Three protons and seven neutrons in the 0f7/2 shell with a Gaussian force: bounds on the lowest I = 6, T = 2 level

Three protons and seven neutrons occupy one j = 7/2 orbit, a finite basis of 16 states, as in the simplest model of ⁵⁰V on a ⁴⁰Ca core. In MeV,
H = −2 n₀ − 0.77 n₁ − 0.49 n₂ − 0.83 n₃ − 0.1 n₄ − 0.97 n₅ + 0.08 n₆ − 2.57 n₇,
where n_J counts the pairs of angular momentum J = 0, …, 7 (isospin 1 for even J, 0 for odd). The pair energies come, scaled and rounded, from an attraction ∝ exp(−r²/μ²) in even partial waves, and a repulsion half as strong in odd ones, with μ = 1 in units of the oscillator length. Bound E, the lowest of the four levels with total spin I = 6 and isospin T = 2.

Bounds are rounded outwards (lower ones down, upper ones up), and the certificate's collected terms down. Gaps and percentages come from the printed numbers.

⟨H⟩ depends only on the mean n_J ≥ 0, so minimizing it under any conditions that every state obeys bounds E from below. There are 10·9/2 = 45 pairs, so E ≥ 45·(−2.57) = −115.65. Written as a sum over pairs, T² fixes Y = n₀ + n₂ + n₄ + n₆ at T(T + 1)/2 + 3·10·8/8 = 33. Likewise I² fixes X = 2 n₁ + 6 n₂ + 12 n₃ + 20 n₄ + 30 n₅ + 42 n₆ + 56 n₇ at I(I + 1) + 10·8·j(j + 1) = 42 + 1260 = 1302. These sum rules give −65.64, at n₀ = 18, n₆ = 15 and n₇ = 12.

The square of the rank-k multipole operator (k = 2, …, 7) can't be negative. Recoupled into pairs, it is G_k = 10 + 2 Σ R_k(J) n_J ≥ 0, with R_k(J) = −8(−1)^J{7/2 7/2 J; 7/2 7/2 k} (a 6j symbol). The isovector one (k ≥ 1) is G′_k = 30 + 2 (Σ_(J even) − 3 Σ_(J odd)) R_k(J) n_J ≥ 0. The six holes form pairs too. In a channel of w = 2J + 1 (singlet) or 3(2J + 1) (triplet) states, reordering the operators counts h_J = n_J + w(1 − 2·10/16) ≥ 0 of them, so n₀ ≥ 3/4, n₁ ≥ 3/4, n₂ ≥ 15/4, n₃ ≥ 7/4, n₄ ≥ 27/4, n₅ ≥ 11/4, n₆ ≥ 39/4 and n₇ ≥ 15/4. The SO(5) quasi-spin Casimir gives n₀ = [(10 − v)(12 − v)/4 + t(t + 1) − 6]/8 at seniority v and reduced isospin t. State counting allows (v, t) = (2, 1) and (4, 1), with n₀ = 2 and 1, so 1 ≤ n₀ ≤ 2.

Of these 23 inequalities the minimum violates 13. Each step imposes the violated one that raises the bound most. Only the closest runners-up are named, and bounds come from the unrounded minima.
1. G₇ = 10 − (12870 n₀ − 10010 n₁ + 6006 n₂ − 2730 n₃ + 910 n₄ − 210 n₅ + 30 n₆ − 2 n₇)/6435 is −26.1 there. Imposing G₇ ≥ 0 gives E ≥ −39.55, at n₀ ≈ 2.97, n₄ ≈ 28.69, n₆ ≈ 1.34 and n₇ = 12. In its place, n₀ ≤ 2 would give −43.00, G′₁ (which was −52) would give −48.68 and G′₃ (which was −37) would give −51.80.
2. G′₂ = 30 + (210 n₀ − 510 n₁ + 98 n₂ − 30 n₃ − 70 n₄ + 330 n₅ − 70 n₆ − 294 n₇)/105 is −17.7 there. Imposing G′₂ ≥ 0 gives E ≥ −34.96, at n₀ ≈ 3.29, n₄ ≈ 24.74, n₅ ≈ 2.83, n₆ ≈ 4.97 and n₇ ≈ 9.17. In its place, n₅ ≥ 11/4 would give −35.10, G₅ (which was −21) would give −35.87 and n₃ ≥ 7/4 would give −37.09.
3. G₅ = 10 − (6006 n₀ + 286 n₁ − 3146 n₂ + 78 n₃ + 2678 n₄ − 2178 n₅ + 742 n₆ − 98 n₇)/3003 is −17.5 there. Imposing G₅ ≥ 0 gives E ≥ −32.84, at n₀ ≈ 0.311, n₂ ≈ 7.16, n₄ ≈ 19.41, n₅ ≈ 2.24, n₆ ≈ 6.12 and n₇ ≈ 9.76. In its place, n₂ ≥ 15/4 would give −33.85.
4. Imposing n₃ ≥ 7/4 gives E ≥ −32.06, at n₀ ≈ 0.967, n₂ ≈ 7.00, n₃ = 7/4, n₄ ≈ 16.08, n₅ ≈ 1.25, n₆ ≈ 8.95 and n₇ ≈ 9.00. In its place, n₅ ≥ 11/4 would give −32.14.
5. Imposing n₅ ≥ 11/4 gives E ≥ −29.98, at n₀ ≈ 1.47, n₂ ≈ 6.18, n₃ = 7/4, n₄ ≈ 14.69, n₅ = 11/4, n₆ ≈ 10.66 and n₇ = 15/2. In its place, G′₁ (which was −24) would give −31.98.
6. G′₁ = 30 − (126 n₀ − 354 n₁ + 102 n₂ − 234 n₃ + 46 n₄ − 18 n₅ − 42 n₆ + 294 n₇)/63 is −14.3 there. Imposing G′₁ ≥ 0 gives E ≥ −29.77, at n₀ = 11/4, n₁ = 25/24, n₂ ≈ 5.82, n₃ = 7/4, n₄ ≈ 10.28, n₅ = 11/4, n₆ ≈ 14.15 and n₇ = 155/24. In its place, n₁ ≥ 3/4 would give −29.83.
7. Imposing n₀ ≤ 2 gives E ≥ −28.98, at n₀ = 2, n₁ = 25/24, n₂ ≈ 7.67, n₃ = 7/4, n₄ ≈ 8.69, n₅ = 11/4, n₆ ≈ 14.64 and n₇ = 155/24.
Now all 23 hold, and G′₂ and G₅ are no longer tight. For a certificate, subtract the conditions with rounded multipliers, collect terms, and give all 45 pairs the lowest coefficient:
H ≥ H − 0.39077 G₇ − 0.60287 h₃ − 1.0133 h₅ − 0.10959 G′₁ − 1.0587 (2 − n₀) − 2.0506 (Y − 33) + 0.0012051 (X − 1302)
≥ 60.6295 − 1.9912 n₀ − 1.9913 n₁ − 1.9913 n₂ − 1.9913 n₃ − 1.9913 n₄ − 1.9913 n₅ − 1.9913 n₆ − 1.9913 n₇
≥ 60.6295 − 45·1.9913 ≥ −28.98.
Leaving out one group at a time, the linear program falls to −30.59 without the hole pairs, to −29.77 without seniority, to −29.42 without the G′_k and to −29.31 without the odd-rank G_k, and can spare the even-rank G_k.

Trial states in this sector bound E from above. One of greatest G₂, with n_J ≈ 1.68, 1.21, 6.29, 2.15, 9.86, 3.15, 15.16, 5.49, gives E ≤ −26.09. The best I = 6, T = 2 vector in 16 determinants (10 ms), with n_J ≈ 1.87, 1.22, 5.97, 2.06, 10.00, 3.30, 15.16, 5.42, gives E ≤ −26.23. The best vector's excess of 2.75 MeV over −28.98 comes from the certificate's terms (multiplier times value in the unrounded state), led by 0.10959·9.55 for G′₁ (38%), 0.39077·2.07 for G₇ (29%), 1.0133·0.551 for h₅ (20%), 0.60287·0.312 for h₃ (7%) and 1.0587·0.126 for (2 − n₀) (5%). The other 1% is rounding.

For O of the form a†a†a† (T1) or a†a†a (T2), the three-body terms of O†O + OO† ≥ 0 cancel, which leaves 37 matrix conditions on the n_J, of size ≤ 8. Step 7 violates eleven, above all T2 at rank 7/2 and isospin 1/2. That one implies −92 n₀ + 238 n₁ − 48 n₂ + 127 n₃ + 9 n₄ + 23 n₅ + 13 n₆ − 58 n₇ ≥ 0, where step 7 has −125, and this cut alone gives −28.32. With all 37, a minimum (uncertified) has n_J ≈ 2.00, 1.16, 6.55, 2.13, 9.48, 2.75, 14.97, 5.96.
conditions | E ≥ | gap | time
sum rules | −65.64 | 1932% | <1 ms
linear program | −28.98 | 135% | 2 ms
+ T1 | −28.95 | 133% | 20 ms
+ T2 | −27.62 | 68% | 50 ms
Gaps to the upper bound are shares of the 2.04 MeV of binding below −24.19, the mean energy of all T = 2 states. So −27.62 ≤ E ≤ −26.23 MeV, with the lower bound from the T2 row, whose own certificate isn't printed.

For 10 nucleons and I = 6, each isospin has its own value of Y, and so its own two lower bounds and upper bound:
T | levels | linear program | + T1, T2 | E ≤
0 | 9 | −33.93 | −32.54 | −32.07
1 | 16 | −33.07 | −31.90 | −30.37
2 | 4 | −28.98 | −27.62 | −26.23
3 | 1 | −19.77 | −19.67 | −19.64
This proves that T = 0 lies lowest, by at least 0.17 MeV.